Rydberg blockade on a 14-site fragment of the body-centred cubic lattice, at detuning Δ = 1

Among 14 atoms, the blockaded pairs are 1–3, 1–4, 2–4, 2–5, 3–6, 3–8, 4–6, 4–7, 4–8, 4–9, 5–7, 5–9, 6–10, 6–11, 7–11, 7–12, 8–10, 8–11, 9–11, 9–12, 10–13, 11–13, 11–14, 12–14. No such pair may be doubly excited. In units of half the Rabi frequency, H = −Σ σˣᵢ − Δk on the allowed configurations, where k counts excited atoms and Δ = 1. Bound the lowest energy E₀.

Bounds, including those on Hψ/ψ, ⟨k⟩ and the cliques' levels, are rounded outwards (lower ones down, upper ones up). Widths come from the printed bounds.

Keeping the blockade only inside the cliques {1,3}, {2}, {4,6}, {5,7}, {8,10}, {9,11}, {12,14}, {13} enlarges the space, which can only lower the energy. Each clique is then a superatom whose drive grows as √size, with lowest level −(1 + √(1 + 4×2))/2 = −2 and −(1 + √(1 + 4×1))/2 > −1.619, so E₀ ≥ −6×2 − 2×1.619 = −15.238.

Off-diagonal elements are ≤ 0, so E₀ ≥ min Hψ/ψ for any ψ > 0 (Barta). The N(k) configurations with k excitations leave at most F(k) atoms free to be excited. Take ψ = 1.09ᵏ. Then Hψ/ψ (last column) is lowest for an excited set that leaves the most free:
k | N | such a set | its free atoms | F | −k/1.09 − k − 1.09F ≥
0 | 1 | {} | {1…14} | 14 | −15.26
1 | 14 | {1} | {2,5…14} | 11 | −13.91
2 | 67 | {1,2} | {6…14} | 9 | −13.65
3 | 146 | {1,6,8} | {2,5,7,9,12,13,14} | 7 | −13.39
4 | 161 | {1,6,8,13} | {2,5,7,9,12,14} | 6 | −14.21
5 | 96 | {1,2,6,8,13} | {7,9,12,14} | 4 | −13.95
6 | 35 | {1,2,6,7,8,9} | {13,14} | 2 | −13.69
7 | 8 | {1,2,6,7,8,9,13} | {14} | 1 | −14.52
8 | 1 | {1,2,6,7,8,9,13,14} | {} | 0 | −15.34
So this ψ gives E₀ ≥ −15.34. From above, ψ = 2ᵏ weights the rows by N×4ᵏ ≈ 1, 56, 1072, 9344, 41,216, 98,304, 143,360, 131,072, 65,536. The unrounded weights give ⟨k⟩ ≥ 6.099, so E₀ ≤ −(1 + 2/2)⟨k⟩ ≤ −12.19.

Now let ψ be any function of k. Barta gives E₀ ≥ −13.96 if every ratio r(k) = ψ(k+1)/ψ(k) has F(k)r(k) ≤ 13.96 − k − k/r(k−1). Rounding each down:
  r(0) = 13.96/14 → 0.997
  r(1) = (13.96 − 1 − 1/0.997)/11 → 1.086
  r(2) = (13.96 − 2 − 2/1.086)/9 → 1.124
  r(3) = (13.96 − 3 − 3/1.124)/7 → 1.184
  r(4) = (13.96 − 4 − 4/1.184)/6 → 1.096
  r(5) = (13.96 − 5 − 5/1.096)/4 → 1.099
  r(6) = (13.96 − 6 − 6/1.099)/2 → 1.25
  r(7) = (13.96 − 7 − 7/1.25)/1 → 1.36
and finally 13.96 − 8 − 8/1.36 ≈ 0.078 ≥ 0. This is a tridiagonal eigenproblem with squared off-diagonals (k+1)F(k) = 14, 22, 27, 28, 30, 24, 14, 8. Rayleigh's upper bound replaces F(k) by its mean (k+1)N(k+1)/N(k), giving 14, 2²×67/14 ≈ 19.1, 3²×146/67 ≈ 19.6, 4²×161/146 ≈ 17.6, 5²×96/161 ≈ 14.9, 6²×35/96 ≈ 13.1, 7²×8/35 ≈ 11.2, 8²×1/8 ≈ 8.00.

Or each excited atom brings its own factor:
atoms | neighbours | factor | true occupation ≈
1, 2, 13, 14 | 1: {3,4} | 1.26 | 0.72
3, 5, 10, 12 | 3: {1,6,8} | 0.72 | 0.002
6, 7, 8, 9 | 6: {3,4,10,11} | 1.26 | 0.71
4, 11 | 4: {1,2,6,7,8,9} | 0.72 | <0.0001
Of the 529 configurations, none is worse than the first of these three:
  none excited, all free: −8×1.26 − 6×0.72 ≥ −14.400
  {1,2,6,7,8,9,13,14} excited, none free: −8 − 8/1.26 ≥ −14.350
  {3,4,5,10,11,12} excited, none free: −6 − 6/0.72 ≥ −14.334
So E₀ ≥ −14.400, against −15.34 with one factor.

Barta's and Rayleigh's bounds, each optimized separately, with parameters counted after symmetry and widths relative to the 4.9692 that driving provably gains below −8:
  ψ(k), from the two tridiagonal eigenvalues (8 parameters): [−13.9559, −12.2240], 35%
  a factor per excited atom (4 parameters): [−14.3630, −12.9676], 28%
  × a function of k (11 parameters): [−13.4603, −12.9680], 9.9%
  × a factor per free atom (15 parameters): [−13.0089, −12.9691], 0.80%
  × second-neighbour pair factors (23 parameters): [−12.9760, −12.9691], 0.14%
  eigenvector (all 529 configurations): [−12.9693, −12.9692]

Elsewhere ψ(k) gives [−3.05, −2.88] at Δ = −4, [−9.57, −7.76] at Δ = 0, [−19.69, −18.92] at Δ = 2 and [−160.40, −160.39] at Δ = 20. For large Δ the ends approach −8Δ − 8/Δ and −8Δ − 8.00/Δ.